Particular solutions in a convex quadrilateral

The vertices are A(0, 0), B(1, 0), C(3, 1) and D(2, 2), anticlockwise. Enclose the lowest eigenvalues of the continuum −∇² with hard walls.

Bounds are rounded outwards (lower ones down, upper ones up), and the relative error ε is rounded up.

In polar coordinates about a corner, with θ = 0 on the next side and continuous across the polygon, write [ν] = J_ν(3.31r) sin νθ. If ν is a multiple of 180°/angle, this vanishes on both adjacent sides. The sum u of the terms below solves −∇²u = 3.31²u exactly, and is fitted to be small on the walls. Every fit starts from an accurate finite-element estimate of the level.

corner | angle | terms | r, θ at (1.8, 1) | value there
A | 45° | −0.01[4] | 2.059, 29.1° | −0.0018
B | 153.43° | 0.31[1.173] + 0.1[2.346] − 0.08[3.519] + 0.14[4.693] − 0.04[5.866] | 1.281, 24.8° | 0.0158
C | 71.57° | 1.52[2.515] − 0.72[5.030] | 1.200, 45.0° | 0.6857
D | 90° | 0.59[2] + 0.34[4] + 0.22[6] | 1.020, 33.7° | 0.3001

side | u at its midpoint, corner by corner | proved bound on its size along the side
AB | −0.0242 + 0.0151 = −0.0091 | 0.012
BC | −0.0017 + 0.0066 = 0.0049 | 0.014
CD | 0.0022 + 0.0013 = 0.0035 | 0.0067
DA | 0.1157 − 0.1197 = −0.0040 | 0.014

On the disc of radius 0.5 about (1.8, 1), the angular mean of u is 0.9998 J₀(3.31r), whose square integrates to 0.9998²π×0.5²(J₀² + J₁²), with J₀ = 0.4239 and J₁ = 0.5747 at the rim. So ‖u‖ ≥ 0.632. Then ε = (wall maximum)√area/‖u‖ ≤ 0.014√2.5/0.632 ≤ 0.036, and Moler–Payne puts a level between 3.31²/(1 ± ε), in [10.57, 11.37]. It is λ₁, since finite elements prove λ₂ ≥ 17.9. Longer sums, with the wavenumber refitted, give:

terms | relative error ε | lower | upper | time
16 | 0.012 | 10.80 | 11.07 | 0.1 s
24 | 0.00038 | 10.9281 | 10.9365 | 0.2 s
32 | 1.2×10⁻⁵ | 10.93212 | 10.93239 | 0.1 s
40 | 3.3×10⁻⁶ | 10.932220 | 10.932293 | 0.2 s
48 | 1.9×10⁻⁷ | 10.9322546 | 10.9322588 | 0.2 s

With one corner left out and all 32 terms placed at the others, ε is 0.0065 without B (ν = 1.173), 0.00030 without C (ν = 2.515), 8.0×10⁻⁵ without A (ν = 4) and 2.3×10⁻⁵ without D (ν = 2).

Higher levels are enclosed in the same way, and numbered by finite-element bounds on their neighbours.

level | the one before ≤ | the next ≥ | ε, 48 terms | enclosure
2 | 11.0 | 26.7 | 1.4×10⁻⁶ | 18.056905 to 18.056956
3 | 18.1 | 32.9 | 9.6×10⁻⁶ | 27.02728 to 27.02781
4 | 27.1 | 38.0 | 9.3×10⁻⁶ | 33.41599 to 33.41662